Ground-state bootstrap of a triangle of quartic oscillators

On the whole of ℝ³, with ħ = 1, H = ½(p_x² + p_y² + p_z²) + V and
  V = 0.5(x² + y² + z²) + 0.5(x⁴ + y⁴ + z⁴) + 0.5(xy + xz + yz).
Bound the ground energy E₀ on both sides.

Bounds, including derived ones, are rounded outwards (lower ones down, upper ones up). Widths and growth factors come from the printed numbers, and keep two significant digits.

Expanded, V = 0.5x⁴ + 0.5y⁴ + 0.5z⁴ + 0.5x² + 0.5xy + 0.5xz + 0.5y² + 0.5yz + 0.5z². The ground state is invariant under (x, y, z) → (−x, −y, −z), (y, z) → (z, y) and (x, y) → (y, x). The partial derivatives of V are
  V_x = 2x³ + x + 0.5y + 0.5z
  V_y = 2y³ + 0.5x + y + 0.5z
  V_z = 2z³ + 0.5x + 0.5y + z
Stationarity, ⟨[H, O]⟩ = 0, gives
  O = xp_x: ⟨p_x²⟩ = 2⟨x⁴⟩ + ⟨x²⟩ + 0.5⟨xy⟩ + 0.5⟨xz⟩
So E₀ = ⟨ε⟩, with ε = 1.5x⁴ + 1.5y⁴ + 1.5z⁴ + x² + xy + xz + y² + yz + z².

Every state has ⟨O†O⟩ ≥ 0, and the ground state also has ⟨O†[H, O]⟩ ≥ 0, as O cannot lower its energy. For O = ∂_x + W, with a polynomial W, these are ⟨P⟩ ≥ 0 and ⟨N⟩ ≥ 0, where
  P = xV_x + W² − W_x, N = ½V_xx − 2WV_x + 0.5|∇W|², and likewise in the other variables.

From below:
  O = ∂_x + 1.3x + 0.2y + 0.2z: P₁ = 2x⁴ + 2.69x² + 1.02xy + 1.02xz + 0.04y² + 0.08yz + 0.04z² − 1.3
  O = ∂_y + 0.2x + 1.3y + 0.2z: P₂ = 2y⁴ + 0.04x² + 1.02xy + 0.08xz + 2.69y² + 1.02yz + 0.04z² − 1.3
  O = ∂_z + 0.2x + 0.2y + 1.3z: P₃ = 2z⁴ + 0.04x² + 0.08xy + 1.02xz + 0.04y² + 1.02yz + 2.69z² − 1.3
  ε − 0.5P₁ − 0.5P₂ − 0.5P₃ = 0.5x⁴ + 0.5y⁴ + 0.5z⁴ − 0.385x² − 0.06xy − 0.06xz − 0.385y² − 0.06yz − 0.385z² + 1.95
This equals 1.64 + vᵀGv, where the positive pivots of G's Gaussian elimination show that it is a sum of squares:
  v = (z², yz, y², xz, xy, x², 1), G = [0.5, 0, −0.05, 0, 0.028, −0.05, −0.1925; 0, 0.1, 0, −0.028, −0.028, 0.028, −0.03; −0.05, 0, 0.5, 0.028, 0, −0.05, −0.1925; 0, −0.028, 0.028, 0.1, −0.028, 0, −0.03; 0.028, −0.028, 0, −0.028, 0.1, 0, −0.03; −0.05, 0.028, −0.05, 0, 0, 0.5, −0.1925; −0.1925, −0.03, −0.1925, −0.03, −0.03, −0.1925, 0.31], pivots ≈ 0.50, 0.10, 0.50, 0.091, 0.076, 0.48, 0.013
Hence E₀ ≥ 1.64.

From above:
  O = ∂_x + 2.1x: N₄ = −8.4x⁴ − 1.2x² − 2.1xy − 2.1xz + 2.705
  O = ∂_y + 2.1y: N₅ = −8.4y⁴ − 2.1xy − 1.2y² − 2.1yz + 2.705
  O = ∂_z + 2.1z: N₆ = −8.4z⁴ − 2.1xz − 2.1yz − 1.2z² + 2.705
  −ε − 0.25N₄ − 0.25N₅ − 0.25N₆ = 0.6x⁴ + 0.6y⁴ + 0.6z⁴ − 0.7x² + 0.05xy + 0.05xz − 0.7y² + 0.05yz − 0.7z² − 2.02875
This equals −2.7 + vᵀGv:
  v = (z², yz, y², xz, xy, x², 1), G = [0.6, 0, −0.012, 0, −0.0202, −0.012, −0.35; 0, 0.024, 0, 0.0202, 0.0202, −0.0202, 0.025; −0.012, 0, 0.6, −0.0202, 0, −0.012, −0.35; 0, 0.0202, −0.0202, 0.024, 0.0202, 0, 0.025; −0.0202, 0.0202, 0, 0.0202, 0.024, 0, 0.025; −0.012, −0.0202, −0.012, 0, 0, 0.6, −0.35; −0.35, 0.025, −0.35, 0.025, 0.025, −0.35, 0.67125], pivots ≈ 0.60, 0.024, 0.60, 0.0063, 0.0047, 0.52, 0.026
Hence E₀ ≤ 2.7.

Give weight 1 to x, y and z and weight 2 to each momentum. Both conditions, for all O up to a total weight, and stationarity, for products of two such O, form a semidefinite program in the moments. Its least and greatest ⟨H⟩ bound E₀, and its duals are checked exactly. The width between the bounds is relative to the zero-point energy, E₀ − min V ≈ 2.07.

constraints | free moments | lower | upper | width | seconds
⟨V⟩ with position moments only | 6 | −0.0001 | none | — | 0.02
weight 2, without ⟨O†[H, O]⟩ ≥ 0 | 6 | 1.73 | none | — | 0.03
weight 2 (13 operators) | 6 | 1.73 | 2.64 | 0.44 | 0.04
weight 3 (32 operators) | 15 | 2.0664 | 2.097 | 0.015 | 0.1
weight 4 (71 operators) | 29 | 2.0685759 | 2.06890 | 1.6×10⁻⁴ | 0.4
weight 5 (140 operators) | 54 | 2.06858364 | 2.06858392 | 1.4×10⁻⁷ | 3

Trial states give E₀ ≤ 2.089 (Hartree product) and E₀ ≤ 2.06858366 (24 oscillator states a variable). The bootstrap's upper bound passes the first at weight 4.

With constraints left out at weight 4, each bound's distance from the opposite end of the best interval, [2.06858364, 2.06858366], grows by the factor in brackets:

restriction | lower | upper
momenta appear in no product | 2.0620 (×850) | 2.58 (×1600)
no product of two momenta | 2.068519 (×8.3) | 2.06893 (×1.1)
no O above weight 2 mixes three variables | 2.0685757 (×1.0) | 2.06890 (×1.0)
⟨O†[H, O]⟩ ≥ 0 only to weight 3, stationarity kept | 2.0664 (×280) | 2.097 (×90)
⟨O†O⟩ only to weight 3 | 2.0666 (×260) | 2.0756 (×22)

The same constraints bound other means. The further columns are uncertified.

mean of | certified at weight 4 | a loose optimum at weight 2, without ⟨O†[H, O]⟩ ≥ 0 | Hartree product state
x² | [0.31124, 0.31157] | 0.3936 | 0.31
xy | [−0.02583, −0.02572] | −0.047 | 0 within 10⁻⁴
x⁴ | [0.26918, 0.26941] | 0.1549 | 0.26
p_x² | [0.82412, 0.82434] | 0.66 | 0.83

The loose optimum has ⟨x⁴⟩/⟨x²⟩² = 1.00, as if |x| took a single value, while the true ratio is in [2.772, 2.782]. The variance of x is at least 0.311, so the dipole sum rule makes its polarizability at least 4 × 0.311² ≥ 0.386. The harmonic approximation min V + ½Σω, with min V ≈ 0 and ω ≈ 0.71, 0.71, 1.41, gives 1.415, which is provably too low.